Euler–Rayleigh sums for a confined well in three dimensions

(a) A particle in three dimensions is kept in r < 1, with ∂ψ/∂n = −2ψ at r = 1. It has H = p² − λv, with ħ = 1 and v = 1. Enclose the coupling λ₁ above which it has a negative level. Also bound the next such coupling λ₂ with the same symmetry.
(b) Enclose the coupling λ₁ above which it has a negative level with angular momentum ℓ = 2. The rest is as in (a).
(c) Enclose the coupling λ₁ above which it has a negative level with angular momentum ℓ = 3. The rest is as in (a).

Bounds are rounded outwards (lower ones down, upper ones up). Gaps and percentages come from the rounded numbers as printed.

(a) The lowest state f is radial. Here ∇²f = f″ + 2f′/r, with weight r². The wall sets f′(1) = −2f(1). The regular solution of −∇²f = λvf is Σ(−λ)ᵏfₖ, with f₀ = 1, and each rⁿ in vfₖ puts rⁿ⁺²/((n + 2)(n + 3)) into fₖ₊₁. With cₖ = fₖ(1) + fₖ′(1)/2, Σ(−λ)ᵏcₖ is entire of order ½ and equals Π(1 − λ/λⱼ). Newton's identities give sₖ = Σλⱼ⁻ᵏ, and sₖ^(−1/k) < λ₁ < sₖ₋₁/sₖ.

Order 1:
  f₁ = r²/6
  c₁ = 1/3
  s₁ = c₁ = 1/3
so λ₁ ≥ 3.

Order 2:
  f₂ = r⁴/120
  c₂ = 1/40
  s₂ = c₁s₁ − 2c₂ = 1/9 − 1/20 = 11/180
so λ₁ ≥ 4.045 and λ₁ ≤ 5.455.

Order 3:
  f₃ = r⁶/5040
  c₃ = 1/1260
  s₃ = c₁s₂ − c₂s₁ + 3c₃ = 11/540 − 1/120 + 1/420 = 109/7560
so λ₁ ≥ 4.1086 and λ₁ ≤ 4.2386.

Order 4:
  f₄ = r⁸/362880
  c₄ = 1/72576
  s₄ = c₁s₃ − c₂s₂ + c₃s₁ − 4c₄ = 109/22680 − 11/7200 + 1/3780 − 1/18144 = 113/32400
so λ₁ ≥ 4.11496 and λ₁ ≤ 4.13401.

Order 5:
  f₅ = r¹⁰/39916800
  c₅ = 1/6652800
  s₅ = c₁s₄ − c₂s₃ + c₃s₂ − c₄s₁ + 5c₅ = 113/97200 − 109/302400 + 11/226800 − 1/217728 + 1/1330560 = 169/199584
so λ₁ ≥ 4.11573 and λ₁ ≤ 4.11882.

So 4.11573 ≤ λ₁ ≤ 4.11882, a gap of 0.075% of λ₁ itself. Numerically (uncertified) λ₁ ≈ 4.115858. On the same scale the lower bounds 3.00000, 4.04500, 4.10860, 4.11496 and 4.11573 miss it by 27%, 1.7%, 0.18%, 0.022% and 0.0031%, and the upper bounds 5.45500, 4.23860, 4.13401 and 4.11882 by 33%, 3.0%, 0.44% and 0.072%.

Removing the first term from s₂, which works best, gives λ₂ ≥ (11/180 − 1/4.11882²)^(−1/2) ≥ 21.4, against about 24.1 (uncertified).

(b) Writing ψ = r²Yf(r), with Y a spherical harmonic, makes f a radial function in 7 dimensions, with ∇²f = f″ + 6f′/r and weight r⁶. The wall sets f′(1) = −4f(1). The regular solution of −∇²f = λvf is Σ(−λ)ᵏfₖ, with f₀ = 1, and each rⁿ in vfₖ puts rⁿ⁺²/((n + 2)(n + 7)) into fₖ₊₁. With cₖ = fₖ(1) + fₖ′(1)/4, Σ(−λ)ᵏcₖ is entire of order ½ and equals Π(1 − λ/λⱼ).

Order 1:
  f₁ = r²/14
  c₁ = 3/28
  s₁ = c₁ = 3/28
so λ₁ ≥ 9.33.

Order 2:
  f₂ = r⁴/504
  c₂ = 1/252
  s₂ = c₁s₁ − 2c₂ = 9/784 − 1/126 = 25/7056
so λ₁ ≥ 16.8 and λ₁ ≤ 30.3.

Order 3:
  f₃ = r⁶/33264
  c₃ = 5/66528
  s₃ = c₁s₂ − c₂s₁ + 3c₃ = 25/65856 − 1/2352 + 5/22176 = 391/2173248
so λ₁ ≥ 17.71 and λ₁ ≤ 19.7.

Order 4:
  f₄ = r⁸/3459456
  c₄ = 1/1153152
  s₄ = c₁s₃ − c₂s₂ + c₃s₁ − 4c₄ = 391/20283648 − 25/1778112 + 5/620928 − 1/288288 = 69775/7119560448
so λ₁ ≥ 17.872 and λ₁ ≤ 18.358.

So 17.872 ≤ λ₁ ≤ 18.358, a gap of 2.7% of λ₁ itself. Numerically (uncertified) λ₁ ≈ 17.9172. On the same scale the lower bounds 9.330, 16.800, 17.710 and 17.872 miss it by 48%, 6.2%, 1.2% and 0.25%, and the upper bounds 30.300, 19.700 and 18.358 by 69%, 10% and 2.5%.

Removing the first term from s₂, which works best, gives λ₂ ≥ (25/7056 − 1/18.358²)^(−1/2) ≥ 41.6, against about 57.6 (uncertified).

(c) Writing ψ = r³Yf(r), with Y a spherical harmonic, makes f a radial function in 9 dimensions, with ∇²f = f″ + 8f′/r and weight r⁸. The wall sets f′(1) = −5f(1). The regular solution of −∇²f = λvf is Σ(−λ)ᵏfₖ, with f₀ = 1, and each rⁿ in vfₖ puts rⁿ⁺²/((n + 2)(n + 9)) into fₖ₊₁. With cₖ = fₖ(1) + fₖ′(1)/5, Σ(−λ)ᵏcₖ is entire of order ½ and equals Π(1 − λ/λⱼ).

Order 1:
  f₁ = r²/18
  c₁ = 7/90
  s₁ = c₁ = 7/90
so λ₁ ≥ 12.8.

Order 2:
  f₂ = r⁴/792
  c₂ = 1/440
  s₂ = c₁s₁ − 2c₂ = 49/8100 − 1/220 = 67/44550
so λ₁ ≥ 25.7 and λ₁ ≤ 51.8.

Order 3:
  f₃ = r⁶/61776
  c₃ = 1/28080
  s₃ = c₁s₂ − c₂s₁ + 3c₃ = 469/4009500 − 7/39600 + 1/9360 = 613/13030875
so λ₁ ≥ 27.7 and λ₁ ≤ 31.97.

So 27.70 ≤ λ₁ ≤ 31.97, a gap of 15% of λ₁ itself. Numerically (uncertified) λ₁ ≈ 28.211. On the same scale the lower bounds 12.80, 25.70 and 27.70 miss it by 55%, 8.9% and 1.8%, and the upper bounds 51.80 and 31.97 by 84% and 13%.

Removing the first term from s₂, which works best, gives λ₂ ≥ (67/44550 − 1/31.97²)^(−1/2) ≥ 43.6, against about 78.4 (uncertified).